Building Bazley's bound for ¹A₁, ³A₁ and ³B₂ in LiH₅⁶⁺ (centred pentagon, R = 1.5 bohr)

Two electrons move in the continuum around fixed nuclei: Li, H(2), H(3), H(4) and H(5) go round a regular pentagon, at a distance R from H(1) at its centre, where R = 1.5. In atomic units Ĥ = h₁ + h₂ + 1/r₁₂, with h = −∇²/2 − 1/r_H(1) − 3/r_Li − 1/r_H(2) − 1/r_H(3) − 1/r_H(4) − 1/r_H(5). Energies omit the nuclear repulsion, 4·1/1.5 + 3/1.5 + 3·1/1.7633 + 2·3/1.7633 + 3·1/2.8532 + 2·3/2.8532 ≈ 12.925. The point group is C2v, with H(1) at (0, 0, −0.38), Li at (0, 0, 1.13), H(2) at (0, 1.43, 0.09) and H(3) at (0, 0.88, −1.59) and the others placed by symmetry. In each of the sectors ¹A₁ (totally symmetric), ³A₁ and ³B₂ (transforming like y), the levels are E₀ ≤ E₁ ≤ …, with each multiplet counted once. Which configurations carry the lower bound on E₀?

Bounds are rounded outwards (lower ones down, upper ones up). Gaps and percentages come from the printed numbers.

The states of h below −1.5 are counted by the eigenvalues above 1 of its Birman–Schwinger kernel. Expanding that in 1710 Sturmians, with a bound on the rest, shows that eigenvalue number 28 is at most 0.989, so there are only 27: 12×a₁ + 6×b₂ + 6×b₁ + 3×a₂. Gaussian orbitals |i⟩ approximate those, and 2×b₂ + 4×a₁ + 2×b₁ more, marked °, allow for correlation. Bounds on their residuals prove h ≥ Σ eᵢ|i⟩⟨i| − 1.5(1 − P), where P projects on all 35. These are the main ones used below, with their radius about the centre of charge, their mean inverse distance from each kind of centre (which shows where they sit) and their e:

orbital | √⟨r²⟩ | ⟨1/r_H(1)⟩ | ⟨1/r_Li⟩ | ⟨1/r_H(2)⟩ | ⟨1/r_H(3)⟩ | e
1a₁ | 1.21 | 0.71 | 2.95 | 0.58 | 0.36 | −7.046
2a₁ | 1.16 | 1.39 | 0.79 | 0.69 | 0.65 | −4.765
1b₂ | 1.53 | 0.74 | 0.69 | 0.87 | 0.49 | −4.029
3a₁ | 1.76 | 0.75 | 0.62 | 0.58 | 0.85 | −3.507
4a₁ | 1.9 | 0.77 | 0.65 | 0.72 | 0.44 | −3.210
2b₂ | 1.9 | 0.62 | 0.60 | 0.54 | 0.73 | −3.101
5a₁ | 2.2 | 0.55 | 0.76 | 0.52 | 0.37 | −2.733
3b₂ | 2.2 | 0.52 | 0.59 | 0.60 | 0.61 | −2.382
7a₁ | 2.3 | 0.54 | 0.56 | 0.48 | 0.55 | −2.220
4b₂ | 2.7 | 0.50 | 0.46 | 0.51 | 0.37 | −2.215
6b₂ | 3.4 | 0.38 | 0.38 | 0.36 | 0.37 | −1.742
11a₁ | 3.8 | 0.33 | 0.41 | 0.33 | 0.26 | −1.606
13a₁° | 2.3 | 0.81 | 1.67 | 0.55 | 0.58 | −1.163
16a₁° | 2.5 | 0.65 | 1.72 | 0.48 | 0.34 | −0.542

Without repulsion a configuration has its bare energy, the sum of its e. A state with an electron outside P is only known to lie above −7.046 − 1.5 = −8.546, a ceiling on every bound from these orbitals. Bazley's projection restores part of the repulsion: by Cauchy–Schwarz, 1/r₁₂ is at least the operator that is (Q r₁₂ Q)⁻¹ on a set Q of configurations and 0 elsewhere, so that replacement lowers every level. A bound is set either by an eigenvalue of the matrix inside Q or by something left outside. Q starts from the lowest configuration. Each later step adds the lowest one outside if that holds the bound down, and otherwise the one that gains most at that step. The first few give a certificate: with their bare energies D on a diagonal and a rounded matrix M ≥ Q r₁₂ Q, completing squares in D + M⁻¹ − x leaves as many negative ones as there are eigenvalues below x. That is done with the exact M⁻¹ and shown rounded, without terms under 0.0005, and rounding M and x can leave it a little below the table's row for the same configurations. The conclusions use each table's last row, and not these short certificates.

¹A₁ has 16·17/2 (a₁⊗a₁) + 8·9/2 (b₂⊗b₂) + 8·9/2 (b₁⊗b₁) + 3·4/2 (a₂⊗a₂) = 214 configurations. From above, 256 correlated Gaussians give −12.4220, which leaves 1.6700 to recover from bare (1a₁)².

added to Q | its bare energy | bound set by | E₀ ≥ | recovered
(1a₁)² | −7.046 − 7.046 = −14.092 | Q's matrix | −12.758 | 79.9%
1a₁ 2a₁ | −7.046 − 4.765 = −11.811 | Q's matrix | −12.735 | 81.3%
1a₁ 5a₁ | −7.046 − 2.733 = −9.779 | Q's matrix | −12.717 | 82.3%
1a₁ 16a₁° | −7.046 − 0.542 = −7.588 | Q's matrix | −12.705 | 83.1%
1a₁ 4a₁ | −7.046 − 3.210 = −10.256 | Q's matrix | −12.694 | 83.7%
1a₁ 11a₁ | −7.046 − 1.606 = −8.652 | Q's matrix | −12.682 | 84.4%
1a₁ 13a₁° | −7.046 − 1.163 = −8.209 | Q's matrix | −12.669 | 85.2%
all 214 |  | Q's matrix | −12.565 | 91.4%

For the first three, with x = −12.718:

rows of M | rows of M⁻¹, to four decimals | diagonal of D + M⁻¹ − x
0.750  −0.189  −0.142 | 1.3950  0.1620  0.1103 | 0.0210
−0.189  1.675  −0.070 | 0.1620  0.6168  0.0348 | 1.5238
−0.142  −0.070  1.899 | 0.1103  0.0348  0.5361 | 3.4751

The quadratic form is about 3.475(v₃ + 0.032v₁ + 0.010v₂)² + 1.523(v₂ + 0.106v₁)² + 0.0005v₁². Outside Q nothing is below 1a₁ 3a₁ at −10.553, so E₀ ≥ −12.718, against the table's −12.717.

³A₁ has 16·15/2 (a₁⊗a₁) + 8·7/2 (b₂⊗b₂) + 8·7/2 (b₁⊗b₁) + 3·2/2 (a₂⊗a₂) = 179 configurations. From above, 256 correlated Gaussians give −11.1833, which leaves 0.6277 to recover from bare 1a₁ 2a₁.

added to Q | its bare energy | bound set by | E₀ ≥ | recovered
1a₁ 2a₁ | −7.046 − 4.765 = −11.811 | Q's matrix | −11.248 | 89.7%
1a₁ 3a₁ | −7.046 − 3.507 = −10.553 | Q's matrix | −11.233 | 92.1%
1a₁ 4a₁ | −7.046 − 3.210 = −10.256 | Q's matrix | −11.229 | 92.7%
1a₁ 7a₁ | −7.046 − 2.220 = −9.266 | Q's matrix | −11.226 | 93.2%
2a₁ 4a₁ | −4.765 − 3.210 = −7.975 | Q's matrix | −11.224 | 93.5%
2a₁ 3a₁ | −4.765 − 3.507 = −8.272 | Q's matrix | −11.222 | 93.8%
2a₁ 5a₁ | −4.765 − 2.733 = −7.498 | Q's matrix | −11.220 | 94.2%
all 179 |  | Q's matrix | −11.202 | 97.0%

For the first three, with x = −11.23:

rows of M | rows of M⁻¹, to four decimals | diagonal of D + M⁻¹ − x
1.777  −0.421  −0.214 | 0.5942  0.1032  0.0584 | 0.0132
−0.421  2.354  0.123 | 0.1032  0.4441  −0.0166 | 1.1211
−0.214  0.123  1.960 | 0.0584  −0.0166  0.5176 | 1.4916

The quadratic form is about 1.492(v₃ + 0.039v₁ − 0.011v₂)² + 1.121(v₂ + 0.093v₁)² + 0.0013v₁². Outside Q nothing is below 1a₁ 5a₁ at −9.779, so E₀ ≥ −11.23, against the table's −11.229.

³B₂ has 16·8 (a₁⊗b₂) + 8·3 (b₁⊗a₂) = 152 configurations. From above, 256 correlated Gaussians give −10.4519, which leaves 0.6231 to recover from bare 1a₁ 1b₂.

added to Q | its bare energy | bound set by | E₀ ≥ | recovered
1a₁ 1b₂ | −7.046 − 4.029 = −11.075 | Q's matrix | −10.515 | 89.9%
1a₁ 2b₂ | −7.046 − 3.101 = −10.147 | Q's matrix | −10.505 | 91.5%
1a₁ 4b₂ | −7.046 − 2.215 = −9.261 | Q's matrix | −10.497 | 92.8%
1b₂ 4a₁ | −4.029 − 3.210 = −7.239 | Q's matrix | −10.493 | 93.4%
2a₁ 2b₂ | −4.765 − 3.101 = −7.866 | Q's matrix | −10.491 | 93.7%
1a₁ 6b₂ | −7.046 − 1.742 = −8.788 | Q's matrix | −10.490 | 93.9%
4a₁ 4b₂ | −3.210 − 2.215 = −5.425 | Q's matrix | −10.489 | 94.0%
all 152 |  | Q's matrix | −10.476 | 96.1%

For the first three, with x = −10.498:

rows of M | rows of M⁻¹, to four decimals | diagonal of D + M⁻¹ − x
1.785  −0.392  −0.307 | 0.5937  0.1007  0.0659 | 0.0167
−0.392  2.271  0.061 | 0.1007  0.4577  0.0011 | 0.8087
−0.307  0.061  2.673 | 0.0659  0.0011  0.3817 | 1.6187

The quadratic form is about 1.619(v₃ + 0.041v₁ + 0.001v₂)² + 0.809(v₂ + 0.124v₁)² + 0.0015v₁². Outside Q nothing is below 1a₁ 3b₂ at −9.428, so E₀ ≥ −10.498, against the table's −10.497.

Taking out of the full Q every configuration with an orbital of one symmetry lowers the bounds by:

orbitals | ¹A₁ | ³A₁ | ³B₂
a₁ | 1.527 (to bare (1a₁)²) | 0.609 (to bare 1a₁ 2a₁) | 0.599 (to bare 1a₁ 1b₂)
b₂ | 0.014 | 0.002 | 0.599 (to bare 1a₁ 1b₂)
b₁ | 0.017 | 0.002 | 0.001
a₂ | under 0.001 | under 0.001 | 0.001

The full bounds took 46 s. In the vector that attains each (uncertified), the slack comes from the projected repulsion and from replacing h by e. Those two parts reach from the unrounded bound up to that vector's own true energy, and so need not add up to the gap to the Gaussians' upper bound. That gap is also given relative to the ionization energy (the ion's ground energy, from a separate trial function, less this level's upper bound: −7.039 + 12.422 = 5.383 for ¹A₁, −7.039 + 11.183 = 4.144 for ³A₁, −7.039 + 10.451 = 3.412 for ³B₂).

sector | leading weights | true − projected repulsion | ⟨h₁ + h₂⟩ − bare | gap
¹A₁ | (1a₁)² 0.967, 1a₁ 2a₁ 0.021, 1a₁ 5a₁ 0.0027 | 1.5736 − 1.4266 = 0.1470 | 0.0173 | 0.1430 (2.7%)
³A₁ | 1a₁ 2a₁ 0.984, 1a₁ 3a₁ 0.012, 1a₁ 4a₁ 0.0021 | 0.5925 − 0.5854 = 0.0071 | 0.0123 | 0.0187 (0.45%)
³B₂ | 1a₁ 1b₂ 0.975, 1a₁ 2b₂ 0.021, 1a₁ 4b₂ 0.0021 | 0.5865 − 0.5726 = 0.0139 | 0.0117 | 0.0241 (0.71%)